Rydberg blockade on a ring of 15, at detuning Δ = 2

15 atoms are numbered around a ring, and atoms up to three places apart are blockaded. No such pair may be doubly excited. In units of half the Rabi frequency, H = −Σ σˣᵢ − Δk on the allowed configurations, where k counts excited atoms and Δ = 2. Bound the lowest energy E₀.

Bounds, including those on Hψ/ψ, ⟨k⟩ and the cliques' levels, are rounded outwards (lower ones down, upper ones up). Widths come from the printed bounds.

Keeping the blockade only inside the cliques {1,2,14,15}, {3,4,5}, {6,7,8,9}, {10,11,12,13} enlarges the space, which can only lower the energy. Each clique is then a superatom whose drive grows as √size, with lowest level −(2 + √(4 + 4×4))/2 > −3.237 and −(2 + √(4 + 4×3))/2 = −3, so E₀ ≥ −3×3.237 − 3 = −12.711.

Off-diagonal elements are ≤ 0, so E₀ ≥ min Hψ/ψ for any ψ > 0 (Barta). The N(k) configurations with k excitations leave at most F(k) atoms free to be excited. Take ψ = 0.69ᵏ. Then Hψ/ψ (last column) is lowest for an excited set that leaves the most free:
k | N | such a set | its free atoms | F | −k/0.69 − 2k − 0.69F ≥
0 | 1 | {} | {1…15} | 15 | −10.35
1 | 15 | {1} | {5…12} | 8 | −8.97
2 | 60 | {1,5} | {9,10,11,12} | 4 | −9.66
3 | 50 | {1,5,9} | {} | 0 | −10.35
So this ψ gives E₀ ≥ −10.35. From above, ψ = 0.75ᵏ weights the rows by N×0.5625ᵏ ≈ 1, 8.44, 19.0, 8.90. The unrounded weights give ⟨k⟩ ≥ 1.9587, so E₀ ≤ −(2 + 2/0.75)⟨k⟩ ≤ −9.14.

Now let ψ be any function of k. Barta gives E₀ ≥ −9.77 if every ratio r(k) = ψ(k+1)/ψ(k) has F(k)r(k) ≤ 9.77 − 2k − k/r(k−1). Rounding each down:
  r(0) = 9.77/15 → 0.651
  r(1) = (9.77 − 2 − 1/0.651)/8 → 0.779
  r(2) = (9.77 − 4 − 2/0.779)/4 → 0.8
and finally 9.77 − 6 − 3/0.8 ≈ 0.020 ≥ 0. This is a tridiagonal eigenproblem with squared off-diagonals (k+1)F(k) = 15, 16, 12. Rayleigh's upper bound replaces F(k) by its mean (k+1)N(k+1)/N(k), giving 15, 2²×60/15 ≈ 16.0, 3²×50/60 ≈ 7.50.

Barta's and Rayleigh's bounds, each optimized separately, with parameters counted after symmetry and widths relative to the 3.2997 that driving provably gains below −6:
  ψ(k), from the two tridiagonal eigenvalues (3 parameters): [−9.7611, −9.2070], 17%
  × a factor per free atom (4 parameters): [−9.3560, −9.2990], 1.7%
  × pair factors at distance 2 in the blockade graph (6 parameters): [−9.3292, −9.2991], 0.91%
  eigenvector (all 126 configurations): [−9.2998, −9.2997]

Eigenvectors also give E₀ ≥ −8.7954 at Δ = 1.75 and −9.8272 at 2.25. By concavity in Δ, the ground state's ⟨k⟩ lies between 4(9.2997 − 8.7954) = 2.0172 and 4(9.8272 − 9.2997) = 2.11. So a measurement finds one of the 50 maximum independent sets with probability ≥ ⟨k⟩ − 2 ≥ 0.0172 (numerically 0.34).